Ising model on the stacked honeycomb lattice, with J₁, J₂, J₃′ and J₄

The infinite stacked honeycomb lattice consists of the integer points (x, y, z) with x − y not divisible by 3, with metric R² = x² + xy + y² + 2z². Each site has a spin σ = ±1, and H = Σ J σᵢσⱼ, counting each pair once, with couplings labelled by symmetry class.

class | R² | example | pairs per site
1 | 1 | (1,0,0) to (0,1,0) | 3/2
2 | 2 | (1,0,0) to (1,0,1) | 1
3′ | 3 | (2,0,0) to (0,1,0), Δz = 0 | 3
4 | 4 | (−1,0,0) to (1,0,0) | 3/2

Bound the ground-state energy per site, E₀, for (J₁, J₂, J₃′, J₄) = (5, 1, 2, 1), (10, −7, 4, 2), (5, 1, 1, −2) and (−3, −1, 1, 1).

With spatial averages C = ⟨σᵢσⱼ⟩, the energy per site is E = (3/2)J₁C₁ + J₂C₂ + 3J₃′C₃′ + (3/2)J₄C₄. An inequality that holds in every state of a small cluster can be averaged over all the cluster's symmetry images. That makes it a linear constraint on these moments in any configuration, periodic or not. Below, a, b, c, … are the values on a cluster's sites, in order, and brackets give the classes of their pairs. Each step adds a constraint that the last optimum violates, and minimizes E again. The steps were picked from a wider search, with the final certificate known.

For (5, 1, 2, 1), E = (15/2)C₁ + C₂ + 6C₃′ + (3/2)C₄. Term by term, E ≥ −16 at the moments (C₁, C₂, C₃′, C₄) = (−1, −1, −1, −1).
On the triangle a (1,0,0), b (2,0,0), c (0,1,0) [ab, ac in class 1; bc in 3′], ⟨(a+b+c)²⟩ = 3 + 4C₁ + 2C₃′ ≥ 1, as the sum is odd, so L₁ = 1 + 2C₁ + C₃′ ≥ 0. It was −2 at the last optimum; now linear programming gives E ≥ −17/2 at (0, −1, −1, −1).
On the equilateral triangle a (2,0,0), b (0,1,0), c (1,2,0) [all pairs in class 3′], (a+b+c)² ≥ 1 gives L₂ = 1 + 3C₃′ ≥ 0. It was −2; now E ≥ −7 at (−1/3, −1, −1/3, −1).
On (−1,0,0), (1,0,0), (0,1,0) [bc in 1; ac in 3′; ab in 4], (a+b+c)² ≥ 1 gives L₃ = 1 + C₁ + C₃′ + C₄ ≥ 0. It was −2/3; now E ≥ −6 at (−1/3, −1, −1/3, −1/3).
On a (1,0,0), b (2,0,0), c (0,1,0), d (2,1,0), e (0,2,0) [ab, ac, bd, ce in 1; ad, ae, bc, de in 3′; be, cd in 4], ⟨(a+b+c+d+e)²⟩ = 5 + 8C₁ + 8C₃′ + 4C₄ ≥ 1, so L₄ = 1 + 2C₁ + 2C₃′ + C₄ ≥ 0. It was −2/3; now E ≥ −5 at (−1/3, −1, −1/3, 1/3).
The certificate is E + 5 = (9/4)L₁ + (1/4)L₂ + (3/2)L₄ + (1 + C₂), in which no term is negative. From above, a search of periodic cells suggests σ = −1 only where 5x + y + 6z ≡ 1, 2, 4, 11 mod 12 (8-site cell). Per cell 8 of 12, 8 of 8, 16 of 24 and 4 of 12 pairs are antiparallel, which matches the optimum, so E₀ = −5.
Relative to the ordering energy (a uniformly random configuration’s energy minus this one’s), 5, the gap went 220%, 70%, 40%, 20%, 0, and dropping one constraint reopens it to 40% (L₁), 10% (L₂) or 20% (L₄). For general couplings the multipliers are (3J₁ − 6J₄)/4 on L₁, (4J₃′ − J₁ − 2J₄)/4 on L₂, 3J₄/2 on L₄ and J₂ on (1 + C₂). Varying J₂ alone, the proof holds for J₂ ≥ 0. Below 0 the structure is beaten by σ = −1 only where 4x − y ≡ 1, 2, 4, 11 mod 12 (8-site cell), with moments (−1/3, 1, −1/3, 1/3).

For (10, −7, 4, 2), E = 15C₁ − 7C₂ + 12C₃′ + 3C₄. With L₁ to L₄, E ≥ −15 at (−1/3, 1, −1/3, 1/3).
The certificate is E + 15 = (9/2)L₁ + (1/2)L₂ + 3L₄ + 7(1 − C₂). Take σ = −1 only where 4x − y ≡ 1, 2, 4, 11 mod 12 (8-site cell). Per cell 8 of 12, 0 of 8, 16 of 24 and 4 of 12 pairs are antiparallel, which matches the optimum, so E₀ = −15.
Relative to the ordering energy, 15, dropping one constraint reopens the gap to 27% (L₁), 6.7% (L₂) or 13% (L₄). The simpler choice of σ = −1 only where x + y ≡ 0 mod 2 (4-site cell) has moments (−1/3, 1, −1/3, 1), so the certificate's nonzero term is L₄ = 2/3, and it lies 3·(2/3) = 2 above the lower bound.

For (5, 1, 1, −2), E = (15/2)C₁ + C₂ + 3C₃′ − 3C₄. With L₁ to L₄, E ≥ −17/2 at (−1, −1, 1, 1).
On the sites of L₃, (b+c−a)² ≥ 1 gives L₅ = 1 + C₁ − C₃′ − C₄ ≥ 0. It was −2; now E ≥ −15/2 at (−1/3, −1, −1/3, 1).
The certificate is E + 15/2 = (7/2)L₁ + (1/2)L₅ + (1 + C₂) + (5/2)(1 − C₄). Take σ = −1 only where x + y + z ≡ 0 mod 2 (4-site cell). Per cell 4 of 6, 4 of 4, 8 of 12 and 0 of 6 pairs are antiparallel, which matches the optimum, so E₀ = −15/2.
Relative to the ordering energy, 15/2, the gap went 13%, 0, and dropping one constraint reopens it to 13% (L₁) or 13% (L₅). As C₁ = −1/3 + (1/3)L₁ + (1/3)L₅ − (1/3)(1 − C₄), any configuration within ε of E₀ has −1/3 − (2/15)ε ≤ C₁ ≤ −1/3 + (2/3)ε.

For (−3, −1, 1, 1), E = −(9/2)C₁ − C₂ + 3C₃′ + (3/2)C₄. With L₁ to L₅, E ≥ −8 at (1, 1, −1/3, −1).
On the sites of L₁, (b+c−a)² ≥ 1 gives L₆ = 1 − 2C₁ + C₃′ ≥ 0. It was −4/3; now E ≥ −5 at (1/3, 1, −1/3, −1).
The certificate is E + 5 = (1/4)L₂ + (9/4)L₆ + (1 − C₂) + (3/2)(1 + C₄). Take σ = −1 only where x − y ≡ 1, 2 mod 6 (4-site cell). Per cell 2 of 6, 0 of 4, 8 of 12 and 6 of 6 pairs are antiparallel, which matches the optimum, so E₀ = −5.
Relative to the ordering energy, 5, the gap went 60%, 0, and dropping one constraint reopens it to 60% (L₆). Dropping just L₂ costs nothing. For general couplings the multipliers are (J₁ + 4J₃′)/4 on L₂, −3J₁/4 on L₆, −J₂ on (1 − C₂) and 3J₄/2 on (1 + C₄). Varying J₂ alone, the proof holds for J₂ ≤ 0. Above 0 the structure is beaten by σ = −1 only where x − y + 3z ≡ 1, 2 mod 6 (4-site cell), with moments (1/3, −1, −1/3, −1).

The searches whose results were kept took 0.8 s.